NH₆¹²⁺ as a centred octahedron: a lower bound from the local energy of a combination of Slater functions

An electron moves around these fixed nuclei, with positions (x, y, z) in bohr:
  1: charge 7 at (0, 0, 0)
  2: charge 1 at (0.24, 0, 0)
  3: charge 1 at (0, 0.24, 0)
  4: charge 1 at (−0.24, 0, 0)
  5: charge 1 at (0, −0.24, 0)
  6: charge 1 at (0, 0, 0.24)
  7: charge 1 at (0, 0, −0.24)
E is the ground-state energy. In atomic units, without the constant repulsion between the nuclei, H = −∇²/2 + V, where V is the sum over the nuclei of −(charge)/(distance from the nucleus). Write Δ for ∇².
A variational calculation with many Gaussians gives E ≈ −47.675 (computed). The task is to prove a lower bound without a basis set.

Terms that are alike share a coefficient, and are written as sums:
  Σ is over all the nuclei
  Σ_A is over nucleus 1
  Σ_B is over nuclei 2, 3, 4, 5, 6 and 7
  Σ_K is over the pairs (1, 2), (1, 3), (1, 4), (1, 5), (1, 6) and (1, 7), 0.24 apart
  Σ_L is over the pairs (2, 3), (2, 5), (2, 6), (2, 7), (3, 4), (3, 6), (3, 7), (4, 5), (4, 6), (4, 7), (5, 6) and (5, 7), 0.34 apart
  Σ_T is over the triples (1, 2, 3), (1, 2, 5), (1, 2, 6), (1, 2, 7), (1, 3, 4), (1, 3, 6), (1, 3, 7), (1, 4, 5), (1, 4, 6), (1, 4, 7), (1, 5, 6) and (1, 5, 7)
  Σ_U is over the triples (2, 3, 6), (2, 3, 7), (2, 5, 6), (2, 5, 7), (3, 4, 6), (3, 4, 7), (4, 5, 6) and (4, 5, 7)
Inside a sum, a, b and d are the electron's distances from the first, second and third nucleus. So |∇a| = 1 and Δa = 2/a, and c = ∇a·∇b is the cosine of the angle between the directions to the two nuclei. Also r² = x² + y² + z².

For a positive function P, which may have cusps but no kink across a surface, the local energy of φ = P is
  W = Hφ/φ = V − ΔP/(2P).
For any state ψ, integration by parts gives ⟨ψ|H − W|ψ⟩ = ∫|∇ψ − ψ∇φ/φ|²/2 ≥ 0, so E ≥ inf W (Barta's inequality). If P is a linear combination of fixed functions, W ≥ a given bound is one linear constraint on the coefficients for each point, so the best bound comes from linear programs, and needs no integrals. Only a few constraints are active. Adding a multiple of f to P changes W at the rate ((V − W)f − Δf/2)/P. The sum of these rates, weighted by the active constraints' Lagrange multipliers, is the rate at which the best bound starts to change, so it gives the coefficient's sign. The exception is an f that outgrows P far away, as a negative coefficient would then make P negative. Limits are for ε → 0⁺. Where W diverges, the constraint is that its leading coefficient is not negative, and the rates are those of that coefficient. The rates use the printed coefficients. Multipliers and optimized values are only computed. The multipliers add up to 1, apart from those where W diverges, and negligible ones are left out. “Proved” means that P > 0 and W ≥ the bound were verified for all configurations by interval arithmetic on boxes, with 1/r as a coordinate far away, and with each pole bounded through its coefficient. Proved bounds are rounded down, and the gaps and their percentages come from the bounds and E as printed.

Far away, W tends to −k²/2 if P falls off as exp(−kr), so the bound can only approach E if k ≤ √(−2E) ≈ 9.76. Start with equal orbitals on all the nuclei, P = Σ(exp(−8.3a)). At a nucleus, W has a pole with coefficient 8.3/P minus the charge. For one nucleus of each kind:
  nucleus 1: P ≈ 1.819, coefficient −2.437
  nucleus 2: P ≈ 1.394, coefficient 4.954
A negative pole leaves W unbounded below, so this gives no bound.

Each new term comes from a scan of simple ones, with exponents and constants sized from the variational calculation. Every candidate in turn is added, with all the coefficients roughly optimized, and is set aside if that fails or makes them very large. One of the rest is picked by how close its bound comes to the computed E, with a penalty for a long formula. The other candidates shown are sampled afterwards, favouring those that gain, but leaving out any that beat it or nearly tie. Pairs of the candidates shown are tried too, though some may be skipped. A pair is kept only if it looks clearly better than those tried that include the term picked and have no tiny coefficient. The search also tries dropping a term that it added earlier. These tries are reported only when they are adopted.

Round 1. About 70 candidates are tried for a term βf, including these:
  f = Σ_L(exp(−8.3b)/(0.5 + a) + exp(−8.3a)/(0.5 + b)), Δf = Σ_L((−16.6/(a(0.5 + b)) + 68.89/(0.5 + b) − 2/(b(0.5 + b)²) + 16.6c/(0.5 + b)² + 2/(0.5 + b)³) exp(−8.3a) + (−16.6/(b(0.5 + a)) + 68.89/(0.5 + a) − 2/(a(0.5 + a)²) + 16.6c/(0.5 + a)² + 2/(0.5 + a)³) exp(−8.3b)).
  f = Σ_K(exp(−8.3b)/(0.5 + a)), Δf = Σ_K((−16.6/(b(0.5 + a)) + 68.89/(0.5 + a) − 2/(a(0.5 + a)²) + 16.6c/(0.5 + a)² + 2/(0.5 + a)³) exp(−8.3b)).
  f = Σ_B(exp(−8.3a)), Δf = Σ_B((68.89 − 16.6/a) exp(−8.3a)).
  f = Σ_L(exp(−6.64a − 1.66b) + exp(−1.66a − 6.64b)), Δf = Σ_L((−13.28/a − 3.32/b + 2.7556(17 + 8c)) exp(−6.64a − 1.66b) + (−3.32/a − 13.28/b + 2.7556(17 + 8c)) exp(−1.66a − 6.64b)).
With all the coefficients optimized again:
  f | best β | bound
  Σ_L(exp(−8.3b)/(0.5 + a) + exp(−8.3a)/(0.5 + b)) | −0.16 | −64
  Σ_K(exp(−8.3b)/(0.5 + a)) | −0.55 | −76
  Σ_B(exp(−8.3a)) | −0.94 | −53
  Σ_L(exp(−6.64a − 1.66b) + exp(−1.66a − 6.64b)) | −0.21 | −69
Keep Σ_B(exp(−8.3a)), so that P = Σ(exp(−8.3a)) + β Σ_B(exp(−8.3a)).
With β = −0.95, E ≥ −52.7 is proved, which leaves a gap of 5.0 to the computed E.
At the optimum, the active constraint is:
  (1) (0.144, 0.001, 0.001), 0.096 from nucleus 2: multiplier 1

Round 2. About 70 candidates are tried for a term γf, including these:
  f = Σ_K(exp(−1.66a − 6.64b)), Δf = Σ_K((−3.32/a − 13.28/b + 2.7556(17 + 8c)) exp(−1.66a − 6.64b)).
  f = Σ_T(abd exp(−2.8a − 2.8b − 2.8d)).
  f = Σ_K(exp(−4.15a − 4.15b)/(a + b)), Δf = Σ_K((−8.3/(a(a + b)) − 8.3/(b(a + b)) + 34.445(1 + c)/(a + b) − 2/(a(a + b)²) − 2/(b(a + b)²) + 16.6(1 + c)/(a + b)² + 4(1 + c)/(a + b)³) exp(−4.15a − 4.15b)).
  f = Σ_K(exp(−4.15a − 4.15b)), Δf = Σ_K((−8.3/a − 8.3/b + 34.445(1 + c)) exp(−4.15a − 4.15b)).
  f = Σ_K(b² exp(−8.3a)), Δf = Σ_K((6 − 16.6b²/a + 68.89b² − 33.2bc) exp(−8.3a)). It outgrows P far away, so γ ≥ 0.
  f = Σ_K(b exp(−8.3a)), Δf = Σ_K((2/b − 16.6b/a + 68.89b − 16.6c) exp(−8.3a)). It outgrows P far away, so γ ≥ 0.
With all the coefficients optimized again:
  f | rate at (1) | best γ | bound
  Σ_K(exp(−1.66a − 6.64b)) | 25 | 0.13 | −50.2
  Σ_T(abd exp(−2.8a − 2.8b − 2.8d)) | −1.7 | no gain (meaning under about 1% of what is left to gain)
  Σ_K(exp(−4.15a − 4.15b)/(a + b)) | 380 | 0.0062 | −51.6
  Σ_K(exp(−4.15a − 4.15b)) | 35 | 0.13 | −49.4
  Σ_K(b² exp(−8.3a)) | −3.2 | no gain
  Σ_K(b exp(−8.3a)) | −9.0 | no gain
Keep Σ_K(exp(−4.15a − 4.15b)), so that P = Σ(exp(−8.3a)) + β Σ_B(exp(−8.3a)) + γ Σ_K(exp(−4.15a − 4.15b)).
With γ = 0.13 and β = −0.994, E ≥ −49.43 is proved, which leaves a gap of 1.8.
At the optimum, the active constraints are:
  (1) (0.07, 0.07, 0.07), 0.12 from nucleus 1: multiplier 1
  (2) (ε, 0, 0.24), on nucleus 6: the coefficient of 1/ε in W, multiplier 1.5

Round 3. So far k = 8.3. Try other values in P = Σ(exp(−ka)) + β Σ_B(exp(−ka)) + γ Σ_K(exp(−0.5ka − 0.5kb)), optimizing the coefficients for each:
  k = 7: −53.31
  k = 7.8: −50.43
  k = 8.3: −49.41
  k = 8.4: −49.32
  k = 9.1: −48.87
  k = 9.7: −50.68
Keep k = 9.1, so that P = Σ(exp(−9.1a)) + β Σ_B(exp(−9.1a)) + γ Σ_K(exp(−4.55a − 4.55b)).
With γ = 0.34 and β = −1.019, E ≥ −48.88 is proved, which leaves a gap of 1.2.
At the optimum, the active constraints are:
  (1) (0.067, 0.067, 0.067), 0.12 from nucleus 1: multiplier 0.88
  (2) (0.31, 0, 0), 0.070 from nucleus 2: multiplier 0.12

Round 4. About 60 candidates are tried for a term δf, including these:
  f = Σ_L((a − b) exp(−9.1a) + (b − a) exp(−9.1b)), Δf = Σ_L((2/a − 18.2(a − b)/a − 2/b + 18.2(c − 1) + 82.81(a − b)) exp(−9.1a) + (−2/a + 2/b − 18.2(b − a)/b + 18.2(c − 1) + 82.81(b − a)) exp(−9.1b)).
  f = Σ_K((b − a) exp(−9.1b)), Δf = Σ_K((−2/a + 2/b − 18.2(b − a)/b + 18.2(c − 1) + 82.81(b − a)) exp(−9.1b)).
  f = Σ_L((a² − b²) exp(−30a) + (b² − a²) exp(−30b)), Δf = Σ_L((−180a + 60b²/a + 900a² − 900b² + 120bc) exp(−30a) + (60a²/b − 180b − 900a² + 120ac + 900b²) exp(−30b)).
  f = Σ_L((a² − b²) exp(−15a) + (b² − a²) exp(−15b)), Δf = Σ_L((−90a + 30b²/a + 225a² − 225b² + 60bc) exp(−15a) + (30a²/b − 90b − 225a² + 60ac + 225b²) exp(−15b)).
With all the coefficients optimized again:
  f | rates at (1), (2) | weighted sum | best δ | bound
  Σ_L((a − b) exp(−9.1a) + (b − a) exp(−9.1b)) | 35, −460 | −24 | −0.023 | −48.58
  Σ_K((b − a) exp(−9.1b)) | 7.1, −100 | −5.8 | −0.19 | −48.33
  Σ_L((a² − b²) exp(−30a) + (b² − a²) exp(−30b)) | 1.0, −32 | −3.0 | no gain
  Σ_L((a² − b²) exp(−15a) + (b² − a²) exp(−15b)) | 8.0, −180 | −15 | −0.047 | −48.60
Keep Σ_K((b − a) exp(−9.1b)), so that P = Σ(exp(−9.1a)) + β Σ_B(exp(−9.1a)) + γ Σ_K(exp(−4.55a − 4.55b)) + δ Σ_K((b − a) exp(−9.1b)).
With δ = −0.2, γ = 0.52 and β = −1.11, E ≥ −48.35 is proved, which leaves a gap of 0.68.
At the optimum, the active constraints are:
  (1) (0.15, 0.15, 0.15), 0.23 from nuclei 2, 3 and 6: multiplier 0.69
  (2) (0.033, 0.033, 0.033), 0.057 from nucleus 1: multiplier 0.17
  (3) (0, 0.09, 0.31), 0.11 from nucleus 6: multiplier 0.14

Round 5. About 55 candidates are tried for a term ηf, including these:
  f = Σ_K(exp(−4.55a − 9.1b)), Δf = Σ_K((−9.1/a − 18.2/b + 20.7025(5 + 4c)) exp(−4.55a − 9.1b)).
  f = Σ_K(a² exp(−9.1b)), Δf = Σ_K((6 − 18.2a²/b + 82.81a² − 36.4ac) exp(−9.1b)). It outgrows P far away, so η ≥ 0.
  f = Σ_L(exp(−4.55a − 4.55b)/(a + b)), Δf = Σ_L((−9.1/(a(a + b)) − 9.1/(b(a + b)) + 41.405(1 + c)/(a + b) − 2/(a(a + b)²) − 2/(b(a + b)²) + 18.2(1 + c)/(a + b)² + 4(1 + c)/(a + b)³) exp(−4.55a − 4.55b)).
  f = Σ_U(exp(−3.1a − 3.1b − 3.1d)).
  f = Σ_K(exp(−4.55a − 4.55b)/(a + b)), Δf = Σ_K((−9.1/(a(a + b)) − 9.1/(b(a + b)) + 41.405(1 + c)/(a + b) − 2/(a(a + b)²) − 2/(b(a + b)²) + 18.2(1 + c)/(a + b)² + 4(1 + c)/(a + b)³) exp(−4.55a − 4.55b)).
  f = Σ_A(a exp(−9.1a)), Δf = Σ_A((2/a − 36.4 + 82.81a) exp(−9.1a)). It outgrows P far away, so η ≥ 0.
  f = Σ_K(ab exp(−7.5a − 7.5b)), Δf = Σ_K((2a/b + 2b/a − 15a(2 + c) − 15b(2 + c) + 2c + 112.5ab(1 + c)) exp(−7.5a − 7.5b)).
With all the coefficients optimized again:
  f | rates at (1), (2), (3) | weighted sum | best η | bound
  Σ_K(exp(−4.55a − 9.1b)) | −8.9, −13, 0.40 | −8.3 | −0.058 | −48.03
  Σ_K(a² exp(−9.1b)) | −0.71, −1.7, 13 | 1.0 | 0.061 | −48.30
  Σ_L(exp(−4.55a − 4.55b)/(a + b)) | 1.0, −190, 10 | −30 | −0.0043 | −48.25
  Σ_U(exp(−3.1a − 3.1b − 3.1d)) | 16, −48, 20 | 5.7 | 0.072 | −48.15
  Σ_K(exp(−4.55a − 4.55b)/(a + b)) | −61, 6.0, −50 | −48 | −0.0079 | −48.00
  Σ_A(a exp(−9.1a)) | 1.4, −3.4, 1.1 | 0.54 | 0.86 | −48.05
  Σ_K(ab exp(−7.5a − 7.5b)) | 0.46, −0.99, 0.36 | 0.20 | 2.1 | −47.97
Keep Σ_K(ab exp(−7.5a − 7.5b)), so that P = Σ(exp(−9.1a)) + β Σ_B(exp(−9.1a)) + γ Σ_K(exp(−4.55a − 4.55b)) + δ Σ_K((b − a) exp(−9.1b)) + η Σ_K(ab exp(−7.5a − 7.5b)).
With η = 2.2, δ = −0.21, γ = 0.384 and β = −1.0894, E ≥ −47.98 is proved, which leaves a gap of 0.31.
At the optimum, the active constraints are:
  (1) (0.14, 0.14, 0.14), 0.22 from nuclei 2, 3 and 6: multiplier 0.45
  (2) (0.044, 0.044, 0.044), 0.076 from nucleus 1: multiplier 0.4
  (3) (0.216, 0.016, 0.05), 0.058 from nucleus 2: multiplier 0.15

Round 6. About 50 candidates are tried for a term ζf, including these:
  f = Σ_K((a² − b²) exp(−30a)), Δf = Σ_K((−180a + 60b²/a + 900a² − 900b² + 120bc) exp(−30a)).
  f = Σ_K((b² − a²) exp(−15b)), Δf = Σ_K((30a²/b − 90b − 225a² + 60ac + 225b²) exp(−15b)).
  f = Σ_K(exp(−4.55a − 9.1b)).
  f = Σ_L((a + b) exp(−4.55a − 4.55b)), Δf = Σ_L((2/a − 9.1(a + b)/a + 2/b − 9.1(a + b)/b − 18.2(1 + c) + 41.405(1 + c)(a + b)) exp(−4.55a − 4.55b)). It outgrows P far away, so ζ ≥ 0.
  f = Σ_K(exp(−9.1b)/(0.2 + a)), Δf = Σ_K((−18.2/(b(0.2 + a)) + 82.81/(0.2 + a) − 2/(a(0.2 + a)²) + 18.2c/(0.2 + a)² + 2/(0.2 + a)³) exp(−9.1b)).
  f = Σ_L(ab exp(−4.55a − 4.55b)), Δf = Σ_L((2a/b + 2b/a − 9.1a(2 + c) − 9.1b(2 + c) + 2c + 41.405ab(1 + c)) exp(−4.55a − 4.55b)). It outgrows P far away, so ζ ≥ 0.
  f = Σ_T((a + b + d) exp(−3.1a − 3.1b − 3.1d)).
With all the coefficients optimized again:
  f | rates at (1), (2), (3) | weighted sum | best ζ | bound
  Σ_K((a² − b²) exp(−30a)) | 0.28, 4.5, 0.42 | 2.0 | 0.025 | −47.931
  Σ_K((b² − a²) exp(−15b)) | 1.4, 0.28, −3.7 | 0.19 | 0.39 | −47.913
  Σ_K(exp(−4.55a − 9.1b)) | −9.73, −10.6, 63.4 | 0.89 | 0.0079 | −47.969
  Σ_L((a + b) exp(−4.55a − 4.55b)) | 18, −32, 14 | −2.6 | no gain
  Σ_K(exp(−9.1b)/(0.2 + a)) | −41, −91, 390 | 3.7 | 0.0023 | −47.970
  Σ_L(ab exp(−4.55a − 4.55b)) | 3.1, −3.8, −6.4 | −1.1 | no gain
  Σ_T((a + b + d) exp(−3.1a − 3.1b − 3.1d)) | 30.9, −46.5, 17.2 | −2.1 | no gain
Keep Σ_K((b² − a²) exp(−15b)), so that P = Σ(exp(−9.1a)) + β Σ_B(exp(−9.1a)) + γ Σ_K(exp(−4.55a − 4.55b)) + δ Σ_K((b − a) exp(−9.1b)) + η Σ_K(ab exp(−7.5a − 7.5b)) + ζ Σ_K((b² − a²) exp(−15b)).
With ζ = 0.4, η = 3, δ = −0.405, γ = 0.401 and β = −1.121, E ≥ −47.92 is proved, which leaves a gap of 0.25.

So far, P = Σ(exp(−9.1a)) − 1.121 Σ_B(exp(−9.1a)) + 0.401 Σ_K(exp(−4.55a − 4.55b)) − 0.405 Σ_K((b − a) exp(−9.1b)) + 3 Σ_K(ab exp(−7.5a − 7.5b)) + 0.4 Σ_K((b² − a²) exp(−15b))
gives E ≥ −47.92. The gap is 0.51% of the binding energy, −E.

The search went further. Those steps are left out, as each gained little or was not proved, but they did lead to a better bound. The best one proved is E ≥ −47.89, which leaves a gap of 0.22, and comes from
  P = Σ(exp(−9.1a)) − 1.1082 Σ_B(exp(−9.1a)) + 0.378 Σ_K(exp(−4.55a − 4.55b)) − 0.362 Σ_K((b − a) exp(−9.1b)) + 3.05 Σ_K(ab exp(−7.5a − 7.5b)) + 0.35 Σ_K((b² − a²) exp(−15b)) − 0.007 Σ_A(exp(−30a)).